Raising a lower bound with many small moment matrices: one C–O π bond and two lone pairs of formyl chloride

Formyl chloride (CHClO, SMILES O=CCl). Bond lengths in Å: O–C 1.18. We keep 6 electrons in 4 localized RHF/6-31G orbitals, and freeze the other 26. Filled in the mean field: 1 = sp(O), 2 = π(O–C), 3 = p(Cl). Empty: 4 = π*(O–C).

Let a_p and b_p remove an up and a down electron from orbital p, and E_pq = a_p†a_q + b_p†b_q. Then H = Σ h_pq E_pq + ½ Σ (pq|rs) (E_pq E_rs − δ_qr E_ps) is defined by these rounded integrals, with h_pq = h_qp and (pq|rs) = (qp|rs) = (rs|pq). Any others are set to zero. That can drop small repulsion integrals, apart from their mean field, which we add to h. With that and the rounding, this H is only a model of the active space. Energies are in millihartree.
h11 = −3236, h22 = −2722, h33 = −1847, h44 = −2190, h23 = 15, h24 = −381, h34 = 127
(11|11) = 886, (11|22) = 582, (11|33) = 190, (11|44) = 494, (22|22) = 578, (22|33) = 229, (22|44) = 530, (33|33) = 512, (33|44) = 267, (44|44) = 549
(12|12) = 66, (13|13) = 2, (14|14) = 53, (23|23) = 6, (24|24) = 166, (34|34) = 23
(11|23) = −34, (11|24) = 210, (11|34) = −54, (22|23) = −13, (22|24) = 90, (22|34) = −55, (33|23) = 4, (33|24) = −36, (33|34) = 53, (44|23) = 2, (44|24) = 3, (44|34) = −51
(12|13) = −10, (12|14) = 57, (13|14) = −9, (23|24) = −28, (24|34) = −5

E₀ is the lowest energy of this finite-basis H for 6 electrons with total spin 0. ⟨H⟩ is linear in the moments γ_pq = ⟨E_pq⟩ and Γ(pq|rs) = ⟨E_pq E_rs⟩ − δ_qr γ_ps, the spin-free one- and two-electron reduced density matrices (RDMs). As H is real, we can take the state to be real, with γ_pq = γ_qp and Γ(pq|rs) = Γ(rs|pq) = Γ(qp|sr). Minimizing ⟨H⟩ over all values of the moments that meet a chosen set of necessary conditions is a semidefinite program, and gives a lower bound (the variational 2-RDM method, or bootstrap).

Our operators are the excitations E_pq, the triplet excitations M_pq = √6 b_p†a_q, the singlet pairs S_pq = b_q a_p + b_p a_q, the triplet pairs T_pq = √6 a_q a_p, the hole pairs S† and T†, and c_p = √2 a_p and c†. The square roots only clear fractions. Averaging a state over all directions of its spin leaves γ and Γ unchanged, so we always do so, for trial states too. Then γ and Γ determine the averages of our operators' products. Normal ordering gives
⟨M_pq†M_rs⟩ = 3δ_pr γ_qs − Γ(qp|rs) − 2Γ(qs|rp)
⟨S_pq†S_rs⟩ = Γ(pr|qs) + Γ(ps|qr)
⟨T_pq†T_rs⟩ = Γ(pr|qs) − Γ(ps|qr)
For holes, add 2δ_pq w_rs + 2δ_rs w_pq − δ_ps w_rq − δ_rq w_ps to each Γ(pq|rs), where w = δ − γ.

The N-representability conditions that we impose are:
- Sum rules, two for the number of electrons and one for the total spin: R = Σ γ_pp − 6, R_pq = Σ_r Γ(pq|rr) − 5γ_pq and V_pq = Σ_r Γ(pr|rq) + γ_pq are zero.
- Box bounds: 0 ≤ γ_pp ≤ 2, 0 ≤ Γ(pp|qq) ≤ 4, and any other γ is within ±1 and Γ within ±2.
- ⟨A†A⟩ ≥ 0 for each single operator A above.
- The square O†O has ⟨O†O⟩ ≥ 0 for every real combination O of the operators in a chosen basis, so that their moment matrix ⟨A†B⟩ is positive semidefinite. It has a block for each type of operator, and the constant 1 counts as type E. Complete blocks give the P (S, T), Q (S†, T†) and G (E, M) conditions. With only two holes, Q alone would already be exact.

This H is small enough to diagonalize, so we do that first. To make a trial state, we take the main kets of the exact lowest state, and optimize and round their amplitudes. This trial state, which we don't normalize, gives an upper bound. In its kets, pq creates the singlet pair a_p†b_q† + a_q†b_p†, and pp creates a_p†b_p†.
ψ = 200|11 22 33⟩ − 40|11 33 44⟩ − 7|11 24 33⟩ − 5|22 33 44⟩ + 3|11 22 34⟩ − 3|11 22 44⟩ − 3|11 23 44⟩
Its energy is U ≈ −9812.974, and its correlation energy, counted from its first ket, is 35. The orbitals hold 2.00, 1.92, 2.00 and 0.08 electrons. By the gap we mean U minus the lower bound, and by a gain or loss a rise or fall of the lower bound. We also solve with complete blocks beforehand, and use that bound and E₀ to judge our progress and decide when to stop.

We start with these operators in the basis:
Complete blocks: S, T
The bound is then −10724.

Small matrices are cheaper than large ones, so instead of enlarging that basis we now choose small sets of operators of one type, and require each set's own moment matrix to be positive semidefinite. Sets may overlap. A step can start a new set, extend one, or merge two, and its cost is the number of new entries below the diagonal. At each step we look for moves that would rule out the current minimizer, and shortlist them by cheap estimates that use ψ. We try each candidate by solving again, and keep the one that gains most for its cost. Those that we show or work through are picked afterwards: the best of each sort of move, and a random sample of the others. Choices are made before rounding, and ties or very near ties are broken arbitrarily. Gains, losses and computed bounds follow from the rounded gaps, so a very small gain or loss shows as zero. Moments, matrix entries, weights and other diagnostics are each rounded from unrounded values, so they can disagree in the last digits, or show as zero when small. Numbers are computed in floating point unless they are called proved. Proved bounds are rounded outwards, and the windows between them come from the printed numbers, as do percentages. By the minimizer we mean the optimal moments, taken near their analytic centre if they aren't unique.

Step 1, showing only what we keep:
step | gap | choice | cost | gain
1 | 911 | start {T12†, T14†} | 1 | 296

The dual solution is a certificate: it writes ⟨H⟩ as the bound plus nonnegative terms, such as weighted squares. A term's slack is its value in ψ, so the slacks add up to the gap and show where the bound, or ψ, falls short. In a tight certificate, an operator's square can therefore have a large weight only if the operator nearly annihilates ψ. A certificate's split into squares isn't unique, so squares that we quote in different places can come from different splits.

Step 2. The gap is 615. We try 22 candidates, and show 3.
Terms with most slack, taking at most one from each block: the square of S23 − 0.78 S24 − 0.76 S34 − 0.39 S22 + … with weight 59 has 159; the square of T34 + 0.48 T23 + 0.38 T24 with weight 46 has 81; 21(2 − Γ(11|23)) has 41.
The off-diagonal moments that lower the minimizer's energy most, relative to ψ, are γ24 = 0.36 (−0.05 in ψ; coefficient −762 in ⟨H⟩, counting every term with this moment), Γ(11|23) = 2 (0.01 in ψ; coefficient −68 in ⟨H⟩), Γ(12|41) = −1.06 (0.05 in ψ; coefficient 114 in ⟨H⟩) and Γ(12|12) = −1.76 (0.01 in ψ; coefficient 66 in ⟨H⟩).
The minimizer has Γ(12|13) = −1.25 (0.00 in ψ; coefficient −20 in ⟨H⟩), γ11 = 2, γ22 = 1.91, Γ(11|22) = 3.82, Γ(11|33) = 3.00, Γ(12|21) = −1.91 and Γ(13|31) = −1.50. For O = M12 − 0.8 M31,
⟨O†O⟩ = [3γ22 − 2Γ(11|22) − Γ(12|21)] + 0.64[3γ11 − 2Γ(11|33) − Γ(13|31)] + 4.8Γ(12|13) = 0.00 + 0.96 − 6.00 = −5.04, against less than 0.01 in ψ.
candidate | a violated O | ⟨O†O⟩ | in ψ | cost | gain
start {M12, M31} | M12 − 0.8 M31 | −5.0 | <0.01 | 1 | 59
start {M13, M21} | M13 − M21 | −7.2 | 0.24 | 1 | 65
start {S12†, S14†} | S12† + S14† | −2.8 | 0 | 1 | 190
We start {S12†, S14†}.

Step 3. The gap is 425. We try 22 candidates, and show 5.
Terms with most slack: the square of S24 + 0.52 S22 + 0.44 S44 − 0.41 S23 + … with weight 78 has 116; the square of T34 + 0.42 T24 + 0.42 T23 with weight 38 has 54.
candidate | a violated O | ⟨O†O⟩ | in ψ | cost | gain
add S13† to {S12†, S14†} | S12† − S13† | −2.5 | 0 | 2 | 95
start {M12, M13} | M12 + M13 | −4.4 | 0.01 | 1 | 80
start {M13, M31} | M13 + M31 | −9.3 | <0.01 | 1 | 12
start {M32, M33} | M32 − M33 | −9.0 | <0.01 | 1 | 70
start {S33†, S34†} | S33† + 0.9 S34† | −1.9 | <0.01 | 1 | 111
We start {S33†, S34†}.

Step 4. The gap is 314. We try 20 candidates, and show 6.
Slack in each block or other part of the certificate, leaving out any that rounds to zero: box bounds 90, single operators 5, S 198, T 21.
Terms with most slack: the square of S24 + 0.59 S22 + 0.5 S11 + 0.36 S44 + … with weight 54 has 105; 45(2 − Γ(11|23)) has 89.
Off the diagonal, the energy is lowered most by γ24 = 0.21 (−0.05 in ψ; coefficient −762 in ⟨H⟩), Γ(11|23) = 2 (0.01 in ψ; coefficient −68 in ⟨H⟩) and Γ(12|12) = −1.33 (0.01 in ψ; coefficient 66 in ⟨H⟩).
The minimizer has Γ(11|23) = 2 (0.01 in ψ; coefficient −68 in ⟨H⟩), γ11 = 1.98, Γ(11|22) = 3.95, Γ(11|33) = 3.61, Γ(12|21) = −1.97, Γ(12|31) = −0.10 and Γ(13|31) = −1.78. For O = M21 + 0.9 M31,
⟨O†O⟩ = [3γ11 − 2Γ(11|22) − Γ(12|21)] + 0.81[3γ11 − 2Γ(11|33) − Γ(13|31)] − 1.8[2Γ(11|23) + Γ(12|31)] = 0.01 + 0.41 − 7.02 = −6.60, against 0.20 in ψ.
candidate | a violated O | ⟨O†O⟩ | in ψ | cost | gain
add S23† to {S33†, S34†} | S23† + S33† | −5.8 | 0 | 2 | 43
start {E11, E23} | E23 − 0.4 E11 | −1.0 | 0.71 | 1 | 58
start {M12, M13} | M12 + M13 | −5.4 | 0.01 | 1 | 39
start {M12, M21} | M12 − M21 | −7.9 | 0.30 | 1 | 11
start {M21, M31} | M21 + 0.9 M31 | −6.6 | 0.20 | 1 | 95
start {M23, M33} | M23 − 0.9 M33 | −5.5 | 0.28 | 1 | 18
We start {M21, M31}.

Step 5. The gap is 219.0. We try 24 candidates, and show 6.
Terms with most slack: the square of S24 + 0.71 S22 + 0.49 S44 + 0.45 S11 + … with weight 52 has 115.
The minimizer has Γ(11|34) = 1.37 (0.05 in ψ; coefficient −108 in ⟨H⟩) and Γ(13|41) = −0.84 (−0.03 in ψ; coefficient −18 in ⟨H⟩). For A = T13† and B = T14†,
⟨A†A⟩ = 6 − 3γ11 − 3γ33 + Γ(11|33) − Γ(13|31) = 0
⟨A†B⟩ = −3γ34 + Γ(11|34) − Γ(13|41) = 2.06, ⟨B†B⟩ = 6 − 3γ11 − 3γ44 + Γ(11|44) − Γ(14|41) = 0
So O = A − B has ⟨O†O⟩ = −4.1, against 0 in ψ.
candidate | a violated O | ⟨O†O⟩ | in ψ | cost | gain
add T13† to {T12†, T14†} | T13† − T14† | −4.1 | 0 | 2 | 26.9
start {E14, E21} | E14 + 0.9 E21 | −0.62 | 0.062 | 1 | 12.8
start {M22, M23} | M22 + M23 | −4.8 | 0.28 | 1 | 25.3
start {M23, M43} | M23 + 0.3 M43 | −0.62 | 0.85 | 1 | 12.9
start {S11†, S22†} | S11† + S22† | −5.2 | 0.19 | 1 | 11.3
start {S22†, S34†} | S22† − 0.9 S34† | −1.9 | 0.13 | 1 | 28.9
We start {S22†, S34†}.

Step 6. The gap is 190.1. We try 22 candidates, and show 9.
The minimizer has γ24 = 0.21 (−0.05 in ψ; coefficient −762 in ⟨H⟩), γ22 = 1.89, γ44 = 0.29, Γ(22|22) = 1.83, Γ(22|24) = −0.14, Γ(22|44) = 0.37 and Γ(24|42) = −0.19. For O = S24† + 0.9 S22†,
⟨O†O⟩ = [2 − γ22 − γ44 + Γ(22|44) + Γ(24|42)] + 0.81[4 − 4γ22 + 2Γ(22|22)] + 1.8[2Γ(22|24) − 2γ24] = 0.00 + 0.08 − 1.26 = −1.18, against 0.08 in ψ.
candidate | a violated O | ⟨O†O⟩ | in ψ | cost | gain
merge {S33†, S34†} and {S22†, S34†} | S22† − S33† | −5.7 | 0.13 | 1 | 1.3
add M12 to {M21, M31} | M12 − M21 | −7.4 | 0.30 | 2 | 26.0
add T13† to {T12†, T14†} | T13† − T14† | −3.8 | 0 | 2 | 21.3
start {M12, M21} | M12 − M21 | −7.4 | 0.30 | 1 | 10.7
start {M22, M24} | M22 − 0.9 M24 | −1.5 | 0.12 | 1 | 8.1
start {S22†, S24†} | S24† + 0.9 S22† | −1.2 | 0.08 | 1 | 12.2
start {S23†, S34†} | S23† − 0.9 S34† | −0.67 | 0.003 | 1 | 14.8
start {T13†, T14†} | T13† − T14† | −3.8 | 0 | 1 | 21.1
start {T23†, T24†} | T23† + T24† | −3.8 | 0 | 1 | 21.1
We start {T13†, T14†}.

Step 7. The gap is 169.0. We try 22 candidates, and show 7.
The minimizer has γ24 = 0.20 (−0.05 in ψ; coefficient −762 in ⟨H⟩), γ22 = 1.89, γ44 = 0.24, Γ(22|22) = 1.87, Γ(22|24) = −0.10, Γ(22|44) = 0.25 and Γ(24|42) = −0.12. For O = S24† + 0.9 S22†,
⟨O†O⟩ = [2 − γ22 − γ44 + Γ(22|44) + Γ(24|42)] + 0.81[4 − 4γ22 + 2Γ(22|22)] + 1.8[2Γ(22|24) − 2γ24] = 0.00 + 0.15 − 1.08 = −0.93, against 0.081 in ψ.
candidate | a violated O | ⟨O†O⟩ | in ψ | cost | gain
merge {S33†, S34†} and {S22†, S34†} | S22† − S33† | −5.1 | 0.13 | 1 | 1.0
add S11† to {S22†, S34†} | S11† + S22† | −5.1 | 0.19 | 2 | 33.2
add S24† to {S22†, S34†} | S24† + 0.9 S22† | −0.93 | 0.081 | 2 | 12.4
start {E12, E21} | E12 + E21 | −2.5 | 0.10 | 1 | 12.4
start {M12, M21} | M12 − M21 | −7.6 | 0.30 | 1 | 12.4
start {S22†, S33†} | S22† − S33† | −5.1 | 0.13 | 1 | 0.9
start {S23†, S34†} | S23† − 0.9 S34† | −0.73 | 0.003 | 1 | 12.9
We add S11† to {S22†, S34†}.

Step 8. The gap is 135.8. We try 25 candidates, and show 8.
Slack by part: M 4, S 119, S† 6, T 7.
Terms with most slack: the square of S24 + 0.94 S34 − 0.6 S23 + 0.53 S22 + … with weight 45 has 81.
candidate | a violated O | ⟨O†O⟩ | in ψ | cost | gain
merge {S33†, S34†} and {S11†, S22†, S34†} | S33† − 0.8 S22† − 0.6 S11† | −5.0 | 0.10 | 2 | 2.8
add S24† to {S11†, S22†, S34†} | S24† + 0.9 S22† | −1.6 | 0.08 | 3 | 68.4
start {E14, E21} | E14 + 0.8 E21 | −0.50 | 0.049 | 1 | 19.9
start {M22, M32} | M22 + M32 | −2.9 | <0.01 | 1 | 5.4
start {M32, M34} | M32 + M34 | −0.94 | 0.008 | 1 | 13.1
start {S11†, S24†} | S11† + S24† | −1.5 | <0.01 | 1 | 24.4
start {S11†, S33†} | S11† − S33† | −2.7 | <0.01 | 1 | 0.4
start {S22†, S24†} | S24† + 0.9 S22† | −1.6 | 0.08 | 1 | 42.1
We start {S22†, S24†}.

Step 9. The gap is 93.7. We try 21 candidates, and show 6.
Terms with most slack: the square of S24 + 0.91 S44 − 0.83 S23 + 0.8 S22 + … with weight 16 has 53.
candidate | a violated O | ⟨O†O⟩ | in ψ | cost | gain
merge {S11†, S22†, S34†} and {S22†, S24†} | S11† + S24† | −1.2 | <0.01 | 2 | 26.3
add M14 to {M21, M31} | M14 − 0.9 M21 | −1.4 | 0.19 | 2 | 26.1
add S11† to {S22†, S24†} | S11† + S24† | −1.2 | <0.01 | 2 | 26.1
start {E22, E23} | E23 − 0.4 E22 | −0.58 | 0.69 | 1 | 7.0
start {M22, M32} | M22 + M32 | −7.0 | <0.01 | 1 | 28.8
start {S11†, S24†} | S11† + S24† | −1.2 | <0.01 | 1 | 26.1
We start {M22, M32}.

Step 10. The gap is 64.9. We try 21 candidates, and show 8.
Terms with most slack: the square of S24 + 0.32 S11 + 0.28 S44 − 0.2 S23 + … with weight 83 has 38.
candidate | a violated O | ⟨O†O⟩ | in ψ | cost | gain
merge {S11†, S22†, S34†} and {S22†, S24†} | S11† + S24† | −1.3 | <0.01 | 2 | 21.9
add M14 to {M21, M31} | M14 − 0.9 M21 | −1.5 | 0.19 | 2 | 21.9
start {E12, E31} | E12 − E31 | −2.7 | <0.01 | 1 | 16.3
start {E13, E21} | E13 − E21 | −2.7 | 0.08 | 1 | 16.1
start {M14, M21} | M14 − 0.9 M21 | −1.5 | 0.19 | 1 | 21.0
start {S11†, S24†} | S11† + S24† | −1.3 | <0.01 | 1 | 21.9
start {S22†, S33†} | S22† − S33† | −4.2 | 0.13 | 1 | 0.7
start {S22†, S44†} | S22† + 0.3 S44† | −0.39 | 0.038 | 1 | 10.5
We start {S11†, S24†}.

Step 11. The gap is 43.0. We try 22 candidates, and show 8.
Slack by part: M 3.2, S 34.3, S† 1.9, T 3.6.
candidate | a violated O | ⟨O†O⟩ | in ψ | cost | gain
add S23† to {S11†, S22†, S34†} | S11† − S23† | −5.2 | 0.01 | 3 | 22.5
add S44† to {S11†, S22†, S34†} | S22† + 0.3 S44† | −0.26 | 0.038 | 3 | 9.6
add S23† to {S11†, S24†} | S11† − S23† | −5.2 | 0.01 | 2 | 25.6
start {M13, M21} | M13 + M21 | −7.8 | 0.25 | 1 | 20.7
start {M24, M42} | M24 − 0.3 M42 | −0.17 | 0.059 | 1 | 2.7
start {S11†, S23†} | S11† − S23† | −5.2 | 0.01 | 1 | 20.7
start {S13†, S14†} | S13† + S14† | −0.66 | 0 | 1 | 3.2
start {S23†, S24†} | S24† − 0.8 S23† | −0.43 | 0.002 | 1 | 3.2
We start {S11†, S23†}.

Steps 12 to 24, showing only what we keep:
step | gap | choice | cost | gain
12 | 22.29 | start {S22†, S44†} | 1 | 5.27
13 | 17.02 | merge {S11†, S24†} and {S11†, S23†} | 1 | 4.22
14 | 12.80 | merge {S22†, S24†} and {S22†, S44†} | 1 | 3.71
15 | 9.09 | start {S11†, S44†} | 1 | 1.82
16 | 7.27 | start {S22†, S33†} | 1 | 0.95
17 | 6.32 | start {S11†, S33†} | 1 | 0.77
18 | 5.55 | merge {S11†, S22†, S34†} and {S11†, S44†} | 2 | 2.04
19 | 3.51 | start {S24†, S33†} | 1 | 0.40
20 | 3.11 | start {S13†, S14†} | 1 | 0.55
21 | 2.560 | add S44† to {S33†, S34†} | 2 | 0.589
22 | 1.971 | merge {T12†, T14†} and {T13†, T14†} | 1 | 0.253
23 | 1.718 | merge {S12†, S14†} and {S13†, S14†} | 1 | 1.290
24 | 0.428 | start {S22†, S23†} | 1 | 0.240

We stop here, because the gap meets our target of 0.261. We did try 20 more candidates, which would have gained up to 0.072, but we leave them out. We end with 12 sets and 27 entries, for which the bound is −9813.162 and the gap is 0.188:
set | loss if removed
M21, M31 | 0.000
M22, M32 | 0.701
S11†, S23†, S24† | 32.8
S22†, S24†, S44† | 52.3
S22†, S33† | 1.378
S11†, S33† | 2.668
S11†, S22†, S34†, S44† | 112.6
S24†, S33† | 0.020
S33†, S34†, S44† | 2.797
S12†, S13†, S14† | 191.1
S22†, S23† | 0.240
T12†, T13†, T14† | 405
Merging all the sets of each type would take 54 entries and leave a gap of 0.009.

Completing every block, which gives all of P, Q and G, would leave a gap of 0.009. Adding the T1 and T2 conditions as well, ⟨O†O + OO†⟩ ≥ 0 for every cubic O, would leave 0.009.

For a proof in whole numbers, we take the conditions that we chose, and leave out operators or split blocks wherever that loses little. We then search for whole numbers near their sum-of-squares certificate for 400⟨H⟩, by lattice reduction and simulated annealing, having found nothing good enough for 40⟨H⟩ or 100⟨H⟩. Each Gram matrix Z below is given by its lower triangle. It is positive semidefinite, since in Gaussian elimination every pivot is positive, and so Σ Z_AB ⟨A†B⟩ ≥ 0.

M32: 9930
M22: 5652 3224
Pivots: 9930, 7.0

S44: 28678
S24: 6308 7485
S22: 5993 1531 1260
S34: −1656 −1418 −383 286
S23: −1000 −330 −213 78 38
S11: 753 156 157 −41 −26 20
S33: 499 133 105 −33 −18 13 9
Pivots: 28678, 6097, 0.18, 8.1, 0.82, 0.13, 0.08

S23†: 16648
S11†: −1974 13060
S24†: −7724 11244 11969
Pivots: 16648, 12826, 69

S24†: 91567
S22†: 23747 30940
S44†: 1570 5271 982
Pivots: 91567, 24781, 0.46

S33†: 5348
S22†: 495 46
Pivots: 5348, 0.18

S33†: 561
S11†: 187 172
Pivots: 561, 110

S11†: 117426
S34†: −1759 34352
S22†: 6443 −5217 26034
S44†: 4547 −806 5336 1186
Pivots: 117426, 34326, 24917, 0.16

S33†: 541
S24†: −133 134
Pivots: 541, 101

S33†: 83066
S34†: 19179 37677
S44†: 1801 808 44
Pivots: 83066, 33249, 0.33

S12†: 167672
S14†: 60678 127468
S13†: −9618 −4054 118775
Pivots: 167672, 105510, 118220

S23†: 79528
S22†: 5273 350
Pivots: 79528, 0.38

T12†: 304612
T14†: 37800 290377
T13†: −6200 −3600 263050
Pivots: 304612, 285686, 262896

Sum rules: 619204 R − 280258 R11 + 40774 R22 + 4436 R23 − 28956 R24 − 25528 R33 − 27892 R34 + 60013 R44 + 196102 V11 − 32762 V22 − 1164 V23 − 156 V24 − 51122 V33 − 6292 V34 − 11993 V44
Subtract the averages of all these from 400⟨H⟩. For example, these coefficients of 400⟨H⟩ split as follows:
γ24: −304800 = −222624 (S†) − 226800 (T†) + 144624 (sum rules)
γ34: 101600 = −53168 (S†) + 21600 (T†) + 133168 (sum rules)
Γ(11|24): 168000 = 121356 (S†) + 75600 (T†) − 28956 (sum rules)
Γ(12|21): 26400 = 167672 (S†) − 304612 (T†) + 163340 (sum rules)
Γ(22|24): 72000 = 6124 (S) + 94988 (S†) − 29112 (sum rules)
Γ(23|32): 2400 = −9930 (M) + 38 (S) + 96176 (S†) − 83884 (sum rules)
Γ(24|24): 66400 = 23972 (S) + 42428 (S†)
Γ(24|33): −28800 = 156 (S) − 28956 (sum rules)
The remainder is −3923614 − 332γ11 − 328γ33 − 39Γ(11|33) + 95Γ(13|31) + 58Γ(22|44), which by the box bounds is at least −3925280.
So E₀ ≥ −3925280/400. The computed bound was −9813.162, so this shorter proof gives up 0.038.

With the trial state, we have proved −9813.200 ≤ E₀ ≤ −9812.973, a window of 0.227, or 0.65% of ψ's correlation energy. Our earlier diagonalization gave E₀ ≈ −9812.982, so the lower bound is off by 0.218 and the upper by 0.009.